Ising chain of six spins with a uniform cavity mode

With Pauli matrices X, Y, Z, and no cut-off on the quanta, whose energy is the unit,
H = h + a†a + gV(a + a†), g = 0.2,
h = X₁ + X₂ + X₃ + X₄ + X₅ + X₆ + 0.25(Z₁Z₂ + Z₂Z₃ + Z₃Z₄ + Z₄Z₅ + Z₅Z₆),
V = Z₁ + Z₂ + Z₃ + Z₄ + Z₅ + Z₆.
Enclose the lowest energy E.

Bounds are rounded outwards (lower ones down, upper ones up). Gaps come from the printed numbers.

h has the lowest level −6.07831. With |A|² = A†A, dropping |a + gV|² leaves h − 0.04V² ≥ −6.292, where
V² = 6 + 2(Z₁Z₂ + Z₁Z₃ + Z₁Z₄ + Z₁Z₅ + Z₁Z₆ + Z₂Z₃ + Z₂Z₄ + Z₂Z₅ + Z₂Z₆ + Z₃Z₄ + Z₃Z₅ + Z₃Z₆ + Z₄Z₅ + Z₄Z₆ + Z₅Z₆).
The bound ignores the commutators
C = [h, V] = −2i(Y₁ + Y₂ + Y₃ + Y₄ + Y₅ + Y₆),
D = [V, C] = −4(X₁ + X₂ + X₃ + X₄ + X₅ + X₆),
C†C = 24 + 8(Y₁Y₂ + Y₁Y₃ + Y₁Y₄ + Y₁Y₅ + Y₁Y₆ + Y₂Y₃ + Y₂Y₄ + Y₂Y₅ + Y₂Y₆ + Y₃Y₄ + Y₃Y₅ + Y₃Y₆ + Y₄Y₅ + Y₄Y₆ + Y₅Y₆).

Eigenstates have ⟨[H, Va]⟩ = ⟨(C − V)a − gV²⟩ = 0. Adding cg times this and its adjoint turns the square into |a + g(1 − c)V − gcC|², and leaves h − g²[(1 + c²)V² − c(1 − c)D + c²C†C]. Its lowest level, a lower bound on E for any c, is at least −6.219 at c = 0.1, −6.198 at 0.15, −6.189 at 0.2, −6.190 at 0.25 and −6.203 at 0.3 (near the best of eleven values tried, 20 ms in all). For c = 0.2 the operator is
h − 0.0416V² + 0.0064D − 0.0016C†C = −0.288 + 0.9744(X₁ + X₂ + X₃ + X₄ + X₅ + X₆) − 0.0128(Y₁Y₂ + Y₁Y₃ + Y₁Y₄ + Y₁Y₅ + Y₁Y₆ + Y₂Y₃ + Y₂Y₄ + Y₂Y₅ + Y₂Y₆ + Y₃Y₄ + Y₃Y₅ + Y₃Y₆ + Y₄Y₅ + Y₄Y₆ + Y₅Y₆) + 0.1668(Z₁Z₂ + Z₂Z₃ + Z₃Z₄ + Z₄Z₅ + Z₅Z₆) − 0.0832(Z₁Z₃ + Z₁Z₄ + Z₁Z₅ + Z₁Z₆ + Z₂Z₄ + Z₂Z₅ + Z₂Z₆ + Z₃Z₅ + Z₃Z₆ + Z₄Z₆).

The adiabatic bound works with the coordinate q = (a + a†)/2 instead. The zero-point energy of an oscillator of frequency κ gives a†a ≥ (1 − κ²)q² − (1 − κ)/2, and what is left can be minimized at each q. The lowest level of h + 0.4qV is concave in q, so it lies above its chords, and its slope is at most 2.4 in size. At q = 0, ±0.2, …, ±1.4 it is at least −6.079, −6.092, −6.131, −6.196, −6.286, −6.402, −6.542, −6.705. With κ = 0.65 the worst piece is −6.079 − 0.065q + 0.5775q² − 0.175, at q ≈ 0.056, so E ≥ −6.256. A finer and wider grid gives −6.169 at κ = 0.82, and a coherent state at q = 0 gives E ≤ −6.078.

Ritz gives −6.1362 with 1 quantum, −6.14170 with 2 and −6.1423512 with 4. From below, E ≥ x if every 64×64 pivot Fₙ = h + n − x − (n + 1)g²VFₙ₊₁⁻¹V is positive, where a completed square shows Fₙ ≥ n/2 for large n. With that and Ritz at 17 quanta, E is in [−6.1423566, −6.1423565] (70 ms). Relative to the shift from h's level (≈ 0.0640) the gaps are 234% (square), 73% (commutator) and 42% (adiabatic).

uncertified means | h | V² | D | C†C
lowest level at c = 0 | −6.06 | 5.83 | 23.79 | 24.37
at c = 0.2 | −6.06 | 5.67 | 23.78 | 25.01
Ritz state, with ⟨a†a⟩ ≈ 0.026 | −6.03 | 5.37 | 23.56 | 28.23

As g varies, with the lower bounds on the left:
g | square | commutator (c) | adiabatic (κ) | E | coherent state
0.05 | −6.091 | −6.085 (0.2) | −6.086 (0.985) | [−6.082, −6.081] | −6.078
0.1 | −6.129 | −6.104 (0.2) | −6.104 (0.95) | [−6.094, −6.093] | −6.078
0.15 | −6.194 | −6.137 (0.2) | −6.129 (0.9) | [−6.113, −6.112] | −6.078
0.2 | −6.292 | −6.189 (0.2) | −6.169 (0.82) | [−6.143, −6.142] | −6.078
0.3 | −6.628 | −6.376 (0.25) | −6.324 (0.55) | [−6.253, −6.252] | −6.078
0.4 | −7.374 | −6.999 (0.2) | −7.006 (0.1) | [−6.696, −6.695] | −6.522